Raising a lower bound with cutting planes, one fixed square at a time: 3 electrons in 3 orbitals of CH₂=CHCH₂···CH₃···H with C1 1.93 Å from C5 and 1.48 Å from H13

The reacting complex CH₂=CHCH₂···CH₃···H, with C1 1.93 Å from C5 and 1.48 Å from H13, in a straight line. We keep 3 electrons in 3 localized ROHF/6-31G orbitals of the doublet, and freeze the other 30. Filled in the mean field: 1 = σ(C5–C1–H13). Half filled: 2 = sp(C5) + s(H13). Empty: 3 = σ*(C5–C1–H13).

Let a_p and b_p remove an up and a down electron from orbital p, and E_pq = a_p†a_q + b_p†b_q. Then H = Σ h_pq E_pq + ½ Σ (pq|rs) (E_pq E_rs − δ_qr E_ps) is defined by these rounded integrals, with h_pq = h_qp and (pq|rs) = (qp|rs) = (rs|pq). Any others are set to zero. That can drop small repulsion integrals, apart from their mean field, which we add to h. With that and the rounding, this H is only a model of the active space. Energies are in millihartree.
h11 = −1203, h22 = −856, h33 = −662, h12 = 16, h13 = 63, h23 = 48
(11|11) = 432, (11|22) = 352, (11|33) = 445, (22|22) = 358, (22|33) = 362, (33|33) = 502
(12|12) = 116, (13|13) = 107, (23|23) = 105
(11|12) = −31, (11|13) = −40, (11|23) = −33, (22|12) = 14, (22|13) = 30, (22|23) = 15, (33|12) = −8, (33|13) = −71, (33|23) = −16
(12|13) = −19, (12|23) = 105, (13|23) = −7

E₀ is the lowest energy of this finite-basis H for N↑ = 2 up and N↓ = 1 down electrons. Write u_p = a_p†a_p and d_p = b_p†b_p for the occupations. ⟨H⟩ is linear in the moments, the expectation values of normal-ordered products, which make up the reduced density matrices (RDMs). As H is real, we can take the state to be real, so that a product and its adjoint have the same moment. Minimizing ⟨H⟩ over all values of the moments that meet a chosen set of necessary conditions is a semidefinite program, and gives a lower bound (the variational 2-RDM method, or bootstrap).

The N-representability conditions that we impose are:
- Sum rules: ⟨(N↑ − 2)X⟩ = ⟨(N↓ − 1)X⟩ = 0, where X is 1, a_p†a_q or b_p†b_q.
- Box bounds: a product of occupations has a moment between 0 and 1, and any other moment is within ±0.5.
- ⟨A†A⟩ ≥ 0 for each single operator A that is a product of one or two creators or annihilators.
- The square O†O has ⟨O†O⟩ ≥ 0 for every real combination O of the operators in a chosen basis, so that their moment matrix ⟨A†B⟩ is positive semidefinite. It has a block for each way of changing N↑ and N↓: a†a (with b†b and 1), a†b, b†a, aa, ba, bb, a†a†, a†b†, b†b†, a, b, a† and b†. Complete blocks give the P (pair), Q (hole pair) and G (particle–hole) conditions.

This H is small enough to diagonalize, so we do that first. To make a trial state, we take the main kets of the exact lowest state, and optimize and round their amplitudes. This trial state, which we don't normalize, gives an upper bound. In its kets, pq creates the singlet pair a_p†b_q† + a_q†b_p†, pp creates a_p†b_p†, and a lone p creates a_p†.
ψ = 100|11 2⟩ − 11|33 2⟩ + 9|23 1⟩ − 7|12 3⟩ − 4|22 1⟩ − 2|22 3⟩
Its energy is U ≈ −2279.859, and its correlation energy, counted from its first ket, is 38. The orbitals hold 1.94, 1.00 and 0.06 electrons. By the gap we mean U minus the lower bound, and by a gain or loss a rise or fall of the lower bound. We also solve with complete blocks beforehand, and use that bound and E₀ to judge our progress and decide when to stop.

We start with the operators that come nearest to annihilating ψ, those whose ⟨A†A⟩ in ψ is under 0.7 times its average over all states with this number and spin:
Block a†a: all but the constant, u1, u2, a3†a1, a3†a2, d1, b2†b1 and b3†b1
Block a†b: all but a3†b1
Block b†a: b1†a1, b1†a2, b1†a3, b2†a3, b3†a3
Block aa: a3a1, a3a2
Block ba: all but b1a1 and b1a2
Block a†b†: all but a3†b2† and a3†b3†
Block b†b†: b1†b2†, b1†b3†
Block a: a3
Block b: b2, b3
Block a†: a1†, a2†
Block b†: b1†
The bound is then −2587.

Instead of enlarging the basis, we now add cutting planes: single conditions ⟨O†O⟩ ≥ 0, in which O has up to 3 terms with fixed coefficients. The most violated cut on a few operators is the lowest eigenvector of their moment matrix at the minimizer. We also try 1 − θ times that matrix plus θ times the trial state's, which favours an O that nearly annihilates ψ. The eigenvectors are scaled and rounded to integers.

If the square averages to −v at the minimizer and to s in ψ, then moving the minimizer a fraction v/(v + s) of the way to ψ satisfies the cut. So its gain has the ceiling gap × v/(v + s). At each step we search all the operators, in the basis or not, for small sets that give a violated cut, and shortlist up to ten by cheap estimates that use ψ. We make their cuts for θ = 0, 0.5, 0.8 and 0.95, and discard any that the minimizer satisfies. We try the rest by solving again, and keep the best. Those that we show or work through are picked afterwards: the winner, and a random sample that favours cuts from the same set. Choices are made before rounding, and ties or very near ties are broken arbitrarily. Gains, losses and computed bounds follow from the rounded gaps, so a very small gain or loss shows as zero. Moments, matrix entries, weights and other diagnostics are each rounded from unrounded values, so they can disagree in the last digits, or show as zero when small. Numbers are computed in floating point unless they are called proved. Proved bounds are rounded outwards, and the windows between them come from the printed numbers, as do percentages. By the minimizer we mean the optimal moments, taken near their analytic centre if they aren't unique.

The dual solution is a certificate: it writes ⟨H⟩ as the bound plus nonnegative terms, such as weighted squares. A term's slack is its value in ψ, so the slacks add up to the gap and show where the bound, or ψ, falls short. In a tight certificate, an operator's square can therefore have a large weight only if the operator nearly annihilates ψ. A certificate's split into squares isn't unique, so squares that we quote in different places can come from different splits.

Step 1. The gap is 307. We try 35 cuts, and show 8.
Slack in each block or other part of the certificate, leaving out any that rounds to zero: box bounds 277, single operators 10, a†a 4, a†b 6, b†a 1, ba 4, a†b† 4, b 1.
Terms with most slack, taking at most one from each block: 214(0.5 + ⟨a1†b1†b3a3⟩) has 85; 210(0.5 + ⟨a2†b1†b2a3⟩) has 73.
The minimizer has ⟨a1†a3⟩ = 0.5 (0.08 in ψ; coefficient 126 in ⟨H⟩, counting every term with this moment) and ⟨a1†b1†b3a3⟩ = −0.5 (−0.10 in ψ; coefficient 214 in ⟨H⟩). For A = b1†a3, B = b3†a3 and C = b3†a1,
⟨A†A⟩ = ⟨u3⟩ − ⟨u3d1⟩ = 0
⟨A†B⟩ = −⟨u3b1†b3⟩ = 0, ⟨B†B⟩ = ⟨u3⟩ − ⟨u3d3⟩ = 0
⟨A†C⟩ = −⟨a1†b1†b3a3⟩ = 0.5, ⟨B†C⟩ = ⟨a1†a3⟩ − ⟨d3a1†a3⟩ = 0.5, ⟨C†C⟩ = ⟨u1⟩ − ⟨u1d3⟩ = 1
In ψ, these entries are 0.036; 0.007, 0.03; 0.104, 0.067, 0.976.
θ | O | ⟨O†O⟩ | in ψ | ceiling | gain
0 | 3A + 3B − 2C | −8.0 | 2.6 | 232 | 69
0.5 | 2A + 2B − C | −3.0 | 0.61 | 255 | 78
0.8 | 3A + 3B − C | −5.0 | 0.67 | 271 | 86
0.95 | 4A + 3B − C | −6.0 | 0.76 | 272 | 104
0.5 | 4 a1†a3 − b2†b1 + b3†b1 | −6.0 | 1.2 | 256 | 28
0.5 | 3 a1†a3 + b3†b1 | −2.0 | 0.48 | 248 | 71
0 | 2 b3a3 + b1a1 | −1.0 | 0.58 | 194 | 53
0.5 | 4 a1†b1† − a3†b2† + a3†b3† | −6.0 | 1.1 | 259 | 28
We keep the square of 4 b1†a3 + 3 b3†a3 − b3†a1. To see why b1†a3 and b3†a1 go together, note that b1†a3|33 2⟩ = −b3†a1|11 2⟩. These kets have amplitudes −11 and 100 in ψ, so they cancel in b1†a3 − 0.11 b3†a1. Its square averages to 0.025 in ψ, against 0.036 for b1†a3 alone.

Step 2. The gap is 203.1. We try 22 cuts, and show 7.
Slack by part: box bounds 175, single operators 4, a†a 2, a†b 4, b†a 1, cuts 13, ba 2, a†b† 2.
The minimizer has ⟨a1†a3⟩ = −0.5 (0.08 in ψ; coefficient 126 in ⟨H⟩) and ⟨b1†b3⟩ = −0.5 (−0.09 in ψ; coefficient 126 in ⟨H⟩). For A = a1†b1†, B = a3†b1† and C = a3†b3†,
⟨A†A⟩ = 1 − ⟨u1⟩ − ⟨d1⟩ + ⟨u1d1⟩ = 0
⟨A†B⟩ = −⟨a1†a3⟩ + ⟨d1a1†a3⟩ = 0, ⟨B†B⟩ = 1 − ⟨u3⟩ − ⟨d1⟩ + ⟨u3d1⟩ = 0
⟨A†C⟩ = ⟨a1†b1†b3a3⟩ = −0.5, ⟨B†C⟩ = −⟨b1†b3⟩ + ⟨u3b1†b3⟩ = 0.5, ⟨C†C⟩ = 1 − ⟨u3⟩ − ⟨d3⟩ + ⟨u3d3⟩ = 1
In ψ, these entries are 0.012; −0.01, 0.009; −0.104, 0.0855, 0.95.
θ | O | ⟨O†O⟩ | in ψ | ceiling | gain
0 | 3A − 3B + 2C | −8.0 | 1.9 | 164 | 50.2
0.5 | 2A − 2B + C | −3.0 | 0.36 | 181 | 56.5
0.8 | 3A − 3B + C | −5.0 | 0.18 | 196 | 65.3
0.95 | 5A − 4B + C | −8.0 | 0.07 | 201 | 61.9
0 | 3 b1†a3 + b2†a1 − b2†a2 | −4.0 | 1.2 | 156 | 25.3
0 | 3 b1†a3 − b2†a2 − b3†a1 | −4.0 | 0.77 | 170 | 48.4
0.95 | 6 b2a3 + b1a2 | −5.0 | 0.02 | 202 | 8.1
We keep the square of 3 a1†b1† − 3 a3†b1† + a3†b3†. Since a3†b1† puts an electron into the nearly full σ(C5–C1–H13), it nearly annihilates ψ, and its square averages to only 0.0092 there.

Step 3. The gap is 137.8. We try 18 cuts, and show 7.
Slack by part: box bounds 111, single operators 3, a†a 2, a†b 4, cuts 14, ba 2, a†b† 2.
Terms with most slack: 210(0.5 + ⟨a2†b1†b2a3⟩) has 73; 38(0.5 − ⟨a1†b1†b2a3⟩) has 18.
The minimizer has ⟨a2†b1†b2a3⟩ = −0.5 (−0.15 in ψ; coefficient 210 in ⟨H⟩). For A = b1†a3 and B = b2†a2,
⟨A†A⟩ = ⟨u3⟩ − ⟨u3d1⟩ = 0
⟨A†B⟩ = −⟨a2†b1†b2a3⟩ = 0.5, ⟨B†B⟩ = ⟨u2⟩ − ⟨u2d2⟩ = 1
In ψ, these entries are 0.0362; 0.152, 0.974.
θ | O | ⟨O†O⟩ | in ψ | ceiling | gain
0 | 2A − B | −1.0 | 0.51 | 91 | 52.5
0.5 | 3A − B | −2.0 | 0.39 | 115 | 44.1
0.8 | 4A − B | −3.0 | 0.34 | 124 | 32.8
0.95 | 5A − B | −4.0 | 0.36 | 126 | 27.1
0.95 | 5 a2†a3 − a1†a3 + b2†b1 | −5.0 | 0.05 | 136 | 28.7
0.95 | 15 b1†a3 − 3 b2†a2 + b2†a1 | −50 | 3.6 | 129 | 38.1
0 | 3 b2a3 − b1a1 + b1a2 | −4.0 | 1.1 | 108 | 25.3
We keep the square of 2 b1†a3 − b2†a2. Since b1†a3 takes an electron from the nearly empty σ*(C5–C1–H13), it nearly annihilates ψ, and its square averages to only 0.036 there.

Step 4. The gap is 85.3. We try 32 cuts, and show 7.
The minimizer has ⟨a1†b1†b2a3⟩ = 0.5 (0.02 in ψ; coefficient −38 in ⟨H⟩). For A = a1†b2 and B = a3†b1,
⟨A†A⟩ = ⟨d2⟩ − ⟨u1d2⟩ = 0
⟨A†B⟩ = −⟨a1†b1†b2a3⟩ = −0.5, ⟨B†B⟩ = ⟨d1⟩ − ⟨u3d1⟩ = 1
In ψ, these entries are 0.0004; −0.019, 0.95.
θ | O | ⟨O†O⟩ | in ψ | ceiling | gain
0 | 2A + B | −1.0 | 0.88 | 45 | 9.5
0.5 | 3A + B | −2.0 | 0.84 | 60 | 12.7
0.8 | 7A + B | −6.0 | 0.70 | 76 | 16.3
0.95 | 18A + B | −17 | 0.4 | 83 | 7.4
0.95 | 13 a1†a3 − b2†b1 | −12 | 3.3 | 67 | 6.1
0.5 | 3 b2a3 − b1a1 | −2.0 | 1.1 | 55 | 4.3
0.5 | 3 a1†b1† − a3†b2† | −2.0 | 1.0 | 57 | 12.7
We keep the square of 7 a1†b2 + a3†b1.

Step 5. The gap is 69.0. We try 28 cuts, and show 7.
Terms with most slack: the square of b1†a3 − 0.5 b2†a2 with weight 210 has 27; the square of b1†a3 + 0.75 b3†a3 − 0.25 b3†a1 with weight 216 has 10; 14(0.5 − ⟨a2†b1†b3a3⟩) has 7.
The minimizer has ⟨a2†b1†b3a3⟩ = 0.5 (0.00 in ψ; coefficient −14 in ⟨H⟩) and ⟨d1a1†a3⟩ = 0.5 (0.07 in ψ; coefficient −80 in ⟨H⟩). For A = a1†b1, B = a2†b3 and C = a3†b1,
⟨A†A⟩ = ⟨d1⟩ − ⟨u1d1⟩ = 0
⟨A†B⟩ = −⟨a1†b3†b1a2⟩ = 0, ⟨B†B⟩ = ⟨d3⟩ − ⟨u2d3⟩ = 0
⟨A†C⟩ = −⟨d1a1†a3⟩ = −0.5, ⟨B†C⟩ = −⟨a2†b1†b3a3⟩ = −0.5, ⟨C†C⟩ = ⟨d1⟩ − ⟨u3d1⟩ = 1
In ψ, these entries are 0.0047; 0, 0; −0.0665, 0, 0.95.
θ | O | ⟨O†O⟩ | in ψ | ceiling | gain
0 | 3A + 3B + 2C | −8.0 | 3.0 | 50 | 9.3
0.5 | 2A + 2B + C | −3.0 | 0.70 | 56 | 10.5
0.8 | 4A + 3B + C | −6.0 | 0.49 | 64 | 14.0
0.95 | 8A + 4B + C | −11 | 0.2 | 68 | 15.5
0 | 2 a1†a3 − u1 | −1.0 | 0.74 | 40 | 5.1
0.8 | 5 b2†a3 − b2†a1 | −4.0 | 0.60 | 60 | 9.2
0.95 | 9 a1†b3† − a2†b1† + a3†b3† | −9.0 | 0.17 | 68 | 1.4
We keep the square of 8 a1†b1 + 4 a2†b3 + a3†b1. Note that a1†b1|12 3⟩ = a3†b1|11 2⟩. These kets have amplitudes −7 and 100 in ψ, so they cancel in a1†b1 + 0.07 a3†b1. Its square averages to 0 in ψ, against 0.0047 for a1†b1 alone.

Step 6. The gap is 53.5. We try 24 cuts, and show 8.
Slack by part: box bounds 4, a†a 1, a†b 3, cuts 42, ba 2, a†b† 2.
The minimizer has ⟨d1a2†a3⟩ = −0.50 (0.00 in ψ; coefficient −66 in ⟨H⟩) and ⟨a1†b1†b3a3⟩ = −0.5 (−0.10 in ψ; coefficient 214 in ⟨H⟩). For A = a1†b3, B = a2†b1 and C = a3†b1,
⟨A†A⟩ = ⟨d3⟩ − ⟨u1d3⟩ = 0.00
⟨A†B⟩ = −⟨a1†b1†b3a2⟩ = 0.00, ⟨B†B⟩ = ⟨d1⟩ − ⟨u2d1⟩ = 0.00
⟨A†C⟩ = −⟨a1†b1†b3a3⟩ = 0.5, ⟨B†C⟩ = −⟨d1a2†a3⟩ = 0.50, ⟨C†C⟩ = ⟨d1⟩ − ⟨u3d1⟩ = 0.89
In ψ, these entries are 0.0115; 0, 0; 0.1045, 0, 0.95.
θ | O | ⟨O†O⟩ | in ψ | ceiling | gain
0 | A + B − C | −1.1 | 0.75 | 32 | 0.8
0.5 | 2A + 2B − C | −3.1 | 0.58 | 45 | 1.3
0.8 | 4A + 3B − C | −6.1 | 0.30 | 51 | 1.7
0.95 | 6A + 3B − C | −8.1 | 0.11 | 53 | 2.0
0.8 | 5 a1†a3 + b3†b1 | −3.1 | 0.32 | 48 | 1.4
0.95 | 7 a1†b3 − a3†b1 | −6.0 | 0.05 | 53 | 1.6
0.5 | 3 b1†a3 − b3†a1 | −1.3 | 0.67 | 35 | 0.9
0.95 | 7 b3a3 + b1a1 | −6.0 | 0.05 | 53 | 1.6
We keep the square of 6 a1†b3 + 3 a2†b1 − a3†b1. Note that a1†b3|33 2⟩ = −a3†b1|11 2⟩. These kets have amplitudes −11 and 100 in ψ, so they cancel in a1†b3 − 0.11 a3†b1. Its square averages to 0 in ψ, against 0.011 for a1†b3 alone.

Step 7. The gap is 51.5. We try 19 cuts, and show 6.
Terms with most slack: the square of b1†a3 − 0.5 b2†a2 with weight 210 has 27; the square of b1†a3 + 0.75 b3†a3 − 0.25 b3†a1 with weight 208 has 10.
The minimizer has ⟨a2†a3⟩ = 0.36 (−0.01 in ψ; coefficient 96 in ⟨H⟩). For A = a3 and B = a2,
⟨A†A⟩ = ⟨u3⟩ = 0
⟨A†B⟩ = ⟨a2†a3⟩ = 0.36, ⟨B†B⟩ = ⟨u2⟩ = 1
In ψ, these entries are 0.04; −0.01, 0.98.
θ | O | ⟨O†O⟩ | in ψ | ceiling | gain
0 | 3A − B | −1.2 | 1.4 | 23.8 | 0.3
0.5 | 4A − B | −1.9 | 1.7 | 27.2 | 0.3
0.8 | 8A − B | −4.8 | 3.7 | 29.1 | 0.4
0 | 3 a2†b3 − 3 a3†b2 + 2 a3†b1 | −8.0 | 3.4 | 36 | 0.7
0.95 | 6 b1†a3 − b2†a2 | −2.0 | 0.45 | 42 | 1.1
0 | 4 b2a3 + b1a2 | −1.0 | 0.13 | 46 | 1.8
We keep the square of 4 b2a3 + b1a2. Note that b2a3|23 1⟩ = −b1a2|11 2⟩ and b2a3|12 3⟩ = b1a2|11 2⟩. In ψ, |23 1⟩, |12 3⟩ and |11 2⟩ have amplitudes 9, −7 and 100, so they cancel in b2a3 + 0.16 b1a2. Its square averages to 0.00050 in ψ, against 0.025 for b2a3 alone.

Step 8. The gap is 49.7. We try 24 cuts, and show 8.
The minimizer has ⟨a2†a3⟩ = 0.50 (−0.01 in ψ; coefficient 96 in ⟨H⟩) and ⟨b1†b2⟩ = 0.5 (0.04 in ψ; coefficient 32 in ⟨H⟩). For A = a2†b2†, B = a2†b1† and C = a3†b2†,
⟨A†A⟩ = 1 − ⟨u2⟩ − ⟨d2⟩ + ⟨u2d2⟩ = 0.005
⟨A†B⟩ = −⟨b1†b2⟩ + ⟨u2b1†b2⟩ = −0.018, ⟨B†B⟩ = 1 − ⟨u2⟩ − ⟨d1⟩ + ⟨u2d1⟩ = 0.083
⟨A†C⟩ = −⟨a2†a3⟩ + ⟨d2a2†a3⟩ = −0.496, ⟨B†C⟩ = ⟨a2†b1†b2a3⟩ = −0.34, ⟨C†C⟩ = 1 − ⟨u3⟩ − ⟨d2⟩ + ⟨u3d2⟩ = 0.86
In ψ, these entries are 0; 0, 0.0243; 0, −0.152, 0.958.
θ | O | ⟨O†O⟩ | in ψ | ceiling | gain
0 | 2A + B + C | −1.8 | 0.68 | 36 | 6.4
0.5 | 3A + 2B + C | −3.3 | 0.45 | 44 | 9.1
0.8 | 3B + 3A + C | −3.7 | 0.26 | 46 | 9.6
0.95 | 5B + 5A + C | −6.2 | 0.05 | 49 | 5.9
0.8 | 3 a2†b1 − 3 a2†b2 + a3†b1 | −3.7 | 0.26 | 46 | 10.1
0.95 | 28 a2†b1 + a3†b1 | −24 | 0.9 | 48 | 2.2
0.5 | 3 b2†a3 + 2 b1†a3 − b2†a2 | −3.3 | 0.64 | 42 | 4.6
0 | 2 b1a3 − b1a2 − b2a3 | −1.8 | 0.69 | 36 | 4.2
We keep the square of 3 a2†b1 − 3 a2†b2 + a3†b1. Note that a2†b2|23 1⟩ = a3†b1|11 2⟩ and a2†b2|12 3⟩ = −a3†b1|11 2⟩. In ψ, |23 1⟩, |12 3⟩ and |11 2⟩ have amplitudes 9, −7 and 100, so they cancel in a2†b2 − 0.16 a3†b1. Its square averages to 0 in ψ, against 0.024 for a2†b2 alone.

Step 9. The gap is 39.6. We try 22 cuts, and show 8.
The minimizer has ⟨b1†b2⟩ = 0.49 (0.04 in ψ; coefficient 32 in ⟨H⟩) and ⟨d1a1†a3⟩ = 0.49 (0.07 in ψ; coefficient −80 in ⟨H⟩). For A = a1†b1, B = a3†b1 and C = a3†b2,
⟨A†A⟩ = ⟨d1⟩ − ⟨u1d1⟩ = 0.04
⟨A†B⟩ = −⟨d1a1†a3⟩ = −0.49, ⟨B†B⟩ = ⟨d1⟩ − ⟨u3d1⟩ = 0.85
⟨A†C⟩ = −⟨a1†b2†b1a3⟩ = 0.016, ⟨B†C⟩ = ⟨b1†b2⟩ − ⟨u3b1†b2⟩ = 0.51, ⟨C†C⟩ = ⟨d2⟩ − ⟨u3d2⟩ = 0.01
In ψ, these entries are 0.005; −0.066, 0.95; −0.003, 0.038, 0.00.
θ | O | ⟨O†O⟩ | in ψ | ceiling | gain
0 | A + B − C | −1.1 | 0.75 | 23.5 | 1.1
0.5 | 2A − 2C + B | −3.1 | 0.58 | 33 | 1.5
0.8 | 3A − 3C + B | −5.0 | 0.43 | 36 | 1.6
0.95 | 6A − 6C + B | −11 | 0.1 | 39 | 1.7
0.5 | 3 b1†b3 + a3†a2 | −2.0 | 1.1 | 25.5 | 8.6
0.95 | 27 a2†b3 − a3†b1 | −25 | 0.9 | 38 | 12.3
0 | 2 b3a3 + b1a2 | −1.1 | 1.0 | 20.7 | 6.8
0.95 | 4 a2†b1† + 3 a1†b2† + a3†b2† | −4.1 | 0.08 | 39 | 16.9
We keep the square of 4 a2†b1† + 3 a1†b2† + a3†b2†.

Step 10. The gap is 22.69. We try 16 cuts, and show 7.
Terms with most slack: the square of a1†b1† − a3†b1† + 0.33 a3†b3† with weight 159 has 3.3; the square of a3†b3 + 0.52 a2†b1 − 0.41 a2†b2 − 0.31 a1†b3 + … with weight 92 has 2.5.
The minimizer has ⟨d2⟩ = 0 (0.026 in ψ) and ⟨a1†b1†b2a3⟩ = 0.07 (0.02 in ψ; coefficient −38 in ⟨H⟩). For A = a1†b2 and B = a3†b1,
⟨A†A⟩ = ⟨d2⟩ − ⟨u1d2⟩ = 0
⟨A†B⟩ = −⟨a1†b1†b2a3⟩ = −0.0714, ⟨B†B⟩ = ⟨d1⟩ − ⟨u3d1⟩ = 1
In ψ, these entries are 0.00038; −0.019, 0.95.
θ | O | ⟨O†O⟩ | in ψ | ceiling | gain
0 | 12A + B | −0.71 | 0.55 | 12.8 | 1.13
0.5 | 17A + B | −1.4 | 0.41 | 17.6 | 1.60
0.8 | 27A + B | −2.9 | 0.20 | 21.2 | 1.91
0.95 | 39A + B | −4.6 | 0.05 | 22.4 | 1.33
0 | 7 a2†b2 − a3†b1 | −0.75 | 0.014 | 22.3 | 4.12
0 | 7 b2a3 + b1a2 | −0.75 | 0.037 | 21.6 | 4.11
0.5 | 7 a2†b1† + a3†b2† | −0.75 | 0.021 | 22.1 | 4.11
We keep the square of 7 a2†b2 − a3†b1.

Step 11. The gap is 18.57. We try 19 cuts, and show 8.
Slack by part: box bounds 0.9, a†a 1.5, a†b 2.5, cuts 10.8, ba 1.8, a†b† 1.1.
The minimizer has ⟨d3⟩ = 0.000 (0.019 in ψ). For A = a1†b3 and B = a3†b1,
⟨A†A⟩ = ⟨d3⟩ − ⟨u1d3⟩ = 0.0001
⟨A†B⟩ = −⟨a1†b1†b3a3⟩ = 0.1193, ⟨B†B⟩ = ⟨d1⟩ − ⟨u3d1⟩ = 0.99
In ψ, these entries are 0.011494; 0.1045, 0.95.
θ | O | ⟨O†O⟩ | in ψ | ceiling | gain
0 | 7A − B | −0.68 | 0.050 | 17.3 | 4.49
0.5 | 8A − B | −0.91 | 0.014 | 18.3 | 5.33
0.95 | 9A − B | −1.1 | <0.01 | 18.6 | 5.98
0.8 | 8 b1†b3 + a3†a1 | −0.89 | 0.52 | 11.7 | 3.53
0.8 | 27 a1†b2 + a3†b1 | −2.8 | 0.20 | 17.3 | 1.94
0 | 2 a3†b2 − a3†b1 | −1.0 | 0.80 | 10.3 | 0.51
0.8 | 8 b3a3 + b1a1 | −0.91 | 0.014 | 18.3 | 5.13
0.5 | 8 a1†b1† + a3†b3† | −0.91 | 0.040 | 17.8 | 4.79
We keep the square of 9 a1†b3 − a3†b1.

Steps 12 to 20, showing only what we keep:
step | gap | θ | O | ⟨O†O⟩ | in ψ | ceiling | gain
12 | 12.59 | 0.8 | 27 a1†b2 + a3†b1 | −2.7 | 0.20 | 11.7 | 1.58
13 | 11.01 | 0.95 | 8 b1†b3 + d1 − b1†b2 | −2.9 | 0.73 | 8.8 | 2.10
14 | 8.91 | 0.95 | 11 a3†b3 + a3†b1 | −1.5 | <0.01 | 8.9 | 2.71
15 | 6.20 | 0.5 | 4 a2†b2 − 4 a3†b3 − a3†b1 | −1.2 | 0 | 6.2 | 2.93
16 | 3.27 | 0.95 | 13 a3†b2 − a3†b1 | −12 | 0.2 | 3.2 | 0.90
17 | 2.374 | 0.95 | 17 a1†b1 − 11 a2†b2 + 3 a3†b1 | −2.5 | <0.01 | 2.37 | 0.932
18 | 1.442 | 0.95 | 11 a2†b2 − 10 a1†b2 − 2 a3†b1 | −2.3 | <0.01 | 1.44 | 0.847
19 | 0.595 | 0 | 6 a2†b3 − 5 a2†b2 + a3†b1 | −0.41 | 0.038 | 0.54 | 0.350
20 | 0.245 | 0 | 6 a2†b1 + 5 a2†b2 − a3†b1 | −0.25 | 0.038 | 0.213 | 0.037

With 20 cuts, the bound is −2280.067 and the gap is 0.208. We stop here, because the gap meets our target of 0.222. We did try 23 more cuts, which would have gained up to 0.012, but we leave them out. These are the cuts' weights in the final certificate, and what each is now worth:
step | gain when added | weight now | loss if removed now
1 | 104 | 0 | 0.000
2 | 65.3 | 0 | 0.000
3 | 52.5 | 0 | 0.000
4 | 16.3 | 0 | 0.000
5 | 15.5 | 0 | 0.000
6 | 2.0 | 0 | 0.000
7 | 1.8 | 0.020 | 0.001
8 | 10.1 | 0 | 0.000
9 | 16.9 | 0 | 0.000
10 | 4.12 | 0 | 0.000
11 | 5.98 | 12 | 13.36
12 | 1.58 | 0 | 0.000
13 | 2.10 | 0 | 0.000
14 | 2.71 | 0.84 | 0.127
15 | 2.93 | 11 | 3.19
16 | 0.90 | 0.077 | 0.880
17 | 0.932 | 1.0 | 1.979
18 | 0.847 | 0.95 | 0.818
19 | 0.350 | 1.2 | 0.342
20 | 0.037 | 0.17 | 0.037
Putting the cuts' terms into the basis instead (7 more operators), so that the solver can choose the coefficients, leaves a gap of 0.132.

For comparison, we can always take the most violated cut that we find, with θ = 0. That gives these cuts and gaps: 3 a1†a3 − d1 − b2†b1 → 281.8; 3 a1†a2 − 3 b1†b3 + 2 a3†a2 → 272.5; 3 a1†a2 + 3 u3 + 2 a3†a2 → 271.1; 2 b1†b2 + a3†a2 − 1 → 270.0; 3 a1†a2 + 3 b1†b2 + 2 a3†a2 → 237.3; 2 b1†b3 + u2 + a3†a1 → 175.5; 3 a1†a3 − 3 a2†a3 + 2 b3†b1 → 166.1; 3 a1†a3 − 3 a2†a3 − 2 b2†b1 → 140.8; 3 a2†a3 + d1 + b2†b1 → 138.8; 3 a1†b3 + 3 a2†b2 − 2 a3†b1 → 104.6. After as many cuts, the search above had 18.57.

Completing every block, which gives all of P, Q and G, would leave a gap of 0.132. Adding the T1 and T2 conditions as well, ⟨O†O + OO†⟩ ≥ 0 for every cubic O, would leave 0.132.

The sum-of-squares certificate for the conditions that we chose, rounded to rational numbers and verified in exact arithmetic, proves E₀ ≥ −2280.067.

With the trial state, we have proved −2280.067 ≤ E₀ ≤ −2279.858, a window of 0.209, or 0.55% of ψ's correlation energy. Our earlier diagonalization gave E₀ ≈ −2279.991, so the lower bound is off by 0.076 and the upper by 0.133.